Lower bounds from smaller clusters, for charges (−1, −1, +1, −2, +3) of masses (10, 10, 5, 3, 1) in a plane

Five point charges move in a continuous plane, with H = Σ pᵢ²/2mᵢ + Σᵢ<ⱼ qᵢqⱼ/rᵢⱼ and ħ = 1. Particles 1 to 5 have charges −1, −1, +1, −2, +3 and masses 10, 10, 5, 3, 1. E is the bottom of the spectrum, at zero total momentum, with identical particles symmetric in space. Labels such as 13 name groups of particles. Bound E by splitting H.

Bounds are rounded outwards (lower ones down, upper ones up). Gaps, and percentages of them, come from the printed numbers.

If H is split into pieces, E is at least the sum of their ground energies. An attraction −g/r with kinetic energy νk²/2, where the momentum k is conjugate to the separation, has the ground energy −2g²/ν. An isolated pair has ν = 1/mᵢ + 1/mⱼ:
attracting pairs | g | ν | energy alone
13, 23 | 1 | 0.3 | −20/3
15, 25 | 3 | 1.1 | −16.36
34 | 2 | 8/15 | −15
45 | 6 | 4/3 | −54

Drop the repulsions (12, 14, 24, 35) and divide each particle's kinetic energy equally among its attractions. Rounded down, the pairs get ν₁₃ = ν₂₃ = 0.1166; ν₁₅ = ν₂₅ = 0.3833; ν₃₄ = 7/30; ν₄₅ = 0.5, so E ≥ −2[2 × 1/0.1166 + 2 × 9/0.3833 + 4/(7/30) + 36/0.5] ≥ −306.52. Better, particle 1 gives 0.47 to 13 and 0.53 to 15; 2 gives 0.47 to 23 and 0.53 to 25; 3 gives 0.31 to 13, 0.31 to 23 and 0.38 to 34; 4 gives 0.42 to 34 and 0.58 to 45; 5 gives 0.27 to 15, 0.27 to 25 and 0.46 to 45. Then ν₁₃ = ν₂₃ = 0.109; ν₁₅ = ν₂₅ = 0.323; ν₃₄ = 0.216; ν₄₅ = 0.6533, and E ≥ −2[2 × 1/0.109 + 2 × 9/0.323 + 4/0.216 + 36/0.6533] ≥ −295.40.

At zero total momentum p₁ can be eliminated, and any combination Σcₙpₙ with cⱼ − cᵢ = 1 (and c₁ = 0) is conjugate to the separation of i and j. A semidefinite program picks
k₁₃ = 0.483p₂ + p₃ + 0.502p₄ + 0.392p₅, ν₁₃ = 0.1477
k₁₅ = 0.356p₂ + 0.29p₃ + 0.465p₄ + p₅, ν₁₅ = 0.515
k₂₃ = −0.483p₂ + 0.517p₃ + 0.019p₄ − 0.09p₅, ν₂₃ = 0.1477
k₂₅ = −0.356p₂ − 0.067p₃ + 0.109p₄ + 0.644p₅, ν₂₅ = 0.515
k₃₄ = −0.432p₃ + 0.568p₄ + 0.206p₅, ν₃₄ = 0.317
k₄₅ = −0.087p₃ − 0.421p₄ + 0.579p₅, ν₄₅ = 0.991
To three decimals, Σνk² is 0.199p₂² + 0.299p₃² + 0.433p₄² + 1.098p₅² + 0.2p₂·p₃ + 0.199p₂·p₄ + 0.199p₂·p₅ + 0.2p₃·p₄ + 0.2p₃·p₅ + 0.2p₄·p₅, and twice the kinetic energy is 0.2p₂² + 0.3p₃² + 0.433p₄² + 1.1p₅² + 0.2p₂·p₃ + 0.2p₂·p₄ + 0.2p₂·p₅ + 0.2p₃·p₄ + 0.2p₃·p₅ + 0.2p₄·p₅. Unrounded, the latter minus the former is positive semidefinite. So E ≥ −2[2 × 1/0.1477 + 2 × 9/0.515 + 4/0.317 + 36/0.991] ≥ −194.88.

A triple can also keep part of a repulsion. Each takes a positive part of the kinetic form, which fixes its three ν (rounded here, with their shares of the isolated values; the rest of each is spent in triples that lack that pair). Its energy is at least inf (hφ)/φ for its Hamiltonian h and any φ > 0 (Barta). Here log φ is a polynomial of 255 terms in compactified distances, and Bernstein expansions verify the infimum. With optimized shares:
135 (and likewise 235): potential −0.24/r₁₃ − 0.3/r₁₅ + 0.315/r₃₅, with ν₁₃ = 0.04836 (16%), ν₁₅ = 0.06691 (6.1%), ν₃₅ = 0.01114 (0.93%). Its pair 15 alone would have −2.690, and the triple is above −2.894, by a smaller φ of 107 terms.
123: potential −0.76/r₁₃ − 0.76/r₂₃ + 0.77/r₁₂, with ν₁₃ = 0.1728 (58%), ν₂₃ = 0.1728 (58%), ν₁₂ = 0.0169 (8.5%). Its pair 13 alone would have −6.685, and the triple is above −8.353.
345: potential −2/r₃₄ − 2.04/r₄₅ + 2.37/r₃₅, with ν₃₄ = 0.4043 (76%), ν₄₅ = 0.3999 (30%), ν₃₅ = 0.0958 (8.0%). Its pair 45 alone would have −20.81, and the triple is above −22.312.
125: potential −0.27/r₁₅ − 0.27/r₂₅ + 0.23/r₁₂, with ν₁₅ = 0.07267 (6.6%), ν₂₅ = 0.07267 (6.6%), ν₁₂ = 0.00573 (2.9%). Its pair 15 alone would have −2.006, and the triple is above −2.801.
145 (and likewise 245): potential −2.43/r₁₅ − 1.98/r₄₅ + 2/r₁₄, with ν₁₅ = 0.6027 (55%), ν₄₅ = 0.4483 (34%), ν₁₄ = 0.0756 (17%). Its pair 15 alone would have −19.59, and the triple is above −24.881, by a smaller φ of 107 terms.
No attraction goes to 134 or 234. So E ≥ −2 × 2.894 − 8.353 − 22.312 − 2.801 − 2 × 24.881 ≥ −89.02.

From above, 300 correlated Gaussians give E ≤ −70.28, in ball arithmetic. Relative to that energy:
pieces | E ≥ | gap | seconds
pairs, equal shares | −306.52 | 336% | –
pairs, tuned shares | −295.40 | 320% | –
pairs, mixed momenta | −194.88 | 177% | 0.03
triples | −89.02 | 27% | 320
Thus −89.02 ≤ E ≤ −70.28, from the row for triples. Triples close 85% of the gap that pairs leave.

The rest is uncertified. The triples' own trial energies add up to −87.16, so up to about 9.9% of their gap comes from bounding them, and the rest from the splitting. With the repulsions dropped, the best triples would give about −185. In the Gaussian state the repulsion is 6.76 (12), 29.7 (14, 24) and 20.1 (35), or 45% of the pairs' gap of 124.60. Each triple's mean in that state exceeds its bound. The last column is the loss, relative to |E|, of the best splitting without that triple and its copies.
triple | mean | excess, over all copies | loss without it
135 (×2) | −1.763 | 2.262 | 1.2%
123 | −6.292 | 2.061 | 2.0%
345 | −18.083 | 4.229 | 13%
125 | −1.734 | 1.067 | under 0.5%
145 (×2) | −20.325 | 9.112 | 44%

The relaxations' optimal ⟨1/r⟩, beside the Gaussian state's:
pairs | coupling | pairs' optimum | triples' optimum | Gaussians
12 | +1 | dropped | 6.7 | 6.76
13, 23 | −1 | 27.1 | 14 | 10.7
14, 24 | +2 | dropped | 6.8 | 7.43
15, 25 | −3 | 23.3 | 13 | 9.34
34 | −2 | 25.2 | 13 | 8.83
35 | +3 | dropped | 5.7 | 6.70
45 | −6 | 24.2 | 15 | 17.0